The Ising ferromagnet in a field on a three-dimensional net with coordination 3, 5 and 7, from its Lee–Yang zeros

The infinite net has sites A, B, C and D in each cell (r₁,r₂,r₃). The bonds are A–A(0,0,1), A–B(−1,0,0), A–C, A–C(0,−1,−1), B–B(0,1,0), B–B(0,0,1), B–D, B–D(0,−1,−1), C–D, D–D(0,1,0) and their translates, where a bare letter means cell 0. Relative to all spins up, each bond of unlike spins has weight u = e^(−2βJ) = 3/5, and each down spin z = e^(−2βh) = 1/3. Bound p = lim (ln Z)/N per site.

Bounds are rounded outwards (lower ones down, upper ones up), and the table's gaps come from the printed numbers.

By Lee and Yang all zeros lie at z = e^(iθ), so p is the mean of g(x) = ½ ln(4/9 + (1/3)x) over x = 2 − 2cos θ in [0, 4], and g's derivatives alternate in sign. The cluster expansion p = Σ bₖzᵏ gives cₖ = ⟨cos kθ⟩ = −k bₖ, and then ⟨x⟩ = 2 − 2c₁, ⟨x²⟩ = 6 − 8c₁ + 2c₂, and so on.

A cell has one site of coordination 3, two sites of coordination 5 and one site of coordination 7, ten bonds, no triangles and seven four-rings. Expanding the density of down spins on Weitz's tree of self-avoiding walks gives, per cell of four sites:
4b₁ = u³ + 2u⁵ + u⁷, so c₁ ≈ −0.09988
4b₂ = (5/2)u⁶ − u⁸ − u¹² − (5/2)u¹⁴, so c₂ ≈ −0.04785
4b₃ = u⁷ + (13/3)u⁹ − 11u¹¹ + 5u¹³ + (8/3)u¹⁵ − 11u¹⁷ + (31/3)u²¹, so c₃ ≈ −0.02843
4b₄ = 9u¹⁰ − (75/4)u¹² − u¹⁴ + (45/2)u¹⁶ − 6u¹⁸ − 25u²⁰ − 27u²² + (161/2)u²⁴ + 17u²⁶ − (209/4)u²⁸, so c₄ ≈ −0.01767
4b₅ = 5u¹¹ + 15u¹³ − (624/5)u¹⁵ + 229u¹⁷ − 113u¹⁹ − 108u²¹ + 82u²³ − (588/5)u²⁵ + 243u²⁷ + 335u²⁹ − 555u³¹ − 185u³³ + (1476/5)u³⁵, so c₅ ≈ −0.01146
4b₆ = u¹² + (93/2)u¹⁴ − 194u¹⁶ + (647/6)u¹⁸ + 676u²⁰ − (2413/2)u²² + (308/3)u²⁴ + (1307/2)u²⁶ + 127u²⁸ − 338u³⁰ + 1973u³² − (4151/2)u³⁴ − (10585/3)u³⁶ + 3802u³⁸ + 1642u⁴⁰ − (10739/6)u⁴², so c₆ ≈ −0.008032
The next cₖ are about −0.00607, −0.00491.

For k = 0, 1, …, the moments mₖ = ⟨xᵏ⟩ begin 1, 171856/78125, then about 6.70332, 22.4790, 78.9261, 284.692. The means of (4 − x)xᵏ begin 140644/78125, then about 2.09571, 4.33432, 10.9898, 31.0122. These means, and the rules and series below, use the unrounded cₖ.

A Gauss, Radau or Lobatto rule replaces the spectrum by a few weighted nodes with the same moments up to order K, fixing none, one or both ends of x's range as nodes. The others are the roots of a polynomial that is orthogonal under the weight which vanishes at those ends. The rule integrates a Hermite interpolant of g, whose remainder has one sign, so rules with a node at 0 give lower bounds and the others upper bounds.
K = 1: Lobatto gives 0.4501 g(0) + 0.5499 g(4) ≈ −0.1825 + 0.1582, so p ≥ −0.025.
   Gauss gives g(2.200), so p ≤ 0.082.
K = 2: Radau gives 0.2781 g(0) + 0.7219 g(3.047) ≈ −0.1128 + 0.1366, so p ≥ 0.023.
   Radau gives 0.6348 g(1.164) + 0.3652 g(4) ≈ −0.058 + 0.105, so p ≤ 0.047.
K = 3: Lobatto gives 0.19673 g(0) + 0.52454 g(2.068) + 0.27873 g(4) ≈ −0.0798 + 0.0329 + 0.0802, so p ≥ 0.0333.
   Gauss, from the roots of x² − 4.148x + 2.421, gives 0.4541 g(0.7027) + 0.5459 g(3.445) ≈ −0.0880 + 0.1271, so p ≤ 0.0391.
K = 4: Radau, from the roots of x² − 5.0810x + 5.2646, gives 0.150225 g(0) + 0.406142 g(1.4498) + 0.443633 g(3.6312) ≈ −0.06091 − 0.01524 + 0.11173, so p ≥ 0.0355.
   Radau, from the roots of x² − 3.1373x + 1.2446, gives 0.3481 g(0.4659) + 0.42897 g(2.6714) + 0.2229 g(4) ≈ −0.0890 + 0.0620 + 0.0641, so p ≤ 0.0371.

Gaps are relative to the last row's midpoint, p ≈ 0.0364.
K | p ≥ | p ≤ | gap/p
5 | 0.03615 | 0.03658 | 1.2%
6 | 0.03630 | 0.03643 | 0.36%
7 | 0.036350 | 0.036386 | 0.099%
8 | 0.036363 | 0.036374 | 0.030%
These rules and 8 exact moments took 4 s. Up to K = 1 the lower rules don't beat the trivial p ≥ 0. The cluster expansion begins with about 0.033293 + 0.0026586 + 0.00035097 + 5.4532×10⁻⁵ ≈ 0.03636. Over a range of z, until the bounds grow wide, K = 8 gives:
z | p ≥ | p ≤
1/10 | 0.010237 | 0.010238
1/4 | 0.026632 | 0.026634
1/3 | 0.036363 | 0.036374
1/2 | 0.05729 | 0.05767
3/4 | 0.087 | 0.101

The magnetization is M = ⟨(8/9)/(4/9 + (1/3)x)⟩. That function's derivatives have the opposite signs, so the K = 8 rules swap sides and give 0.92002 ≤ M ≤ 0.92021. Using only |cₖ| ≤ 1 beyond order 8 would leave a gap of 1.6×10⁻⁵ in p, 1.5 times the one in the row K = 8.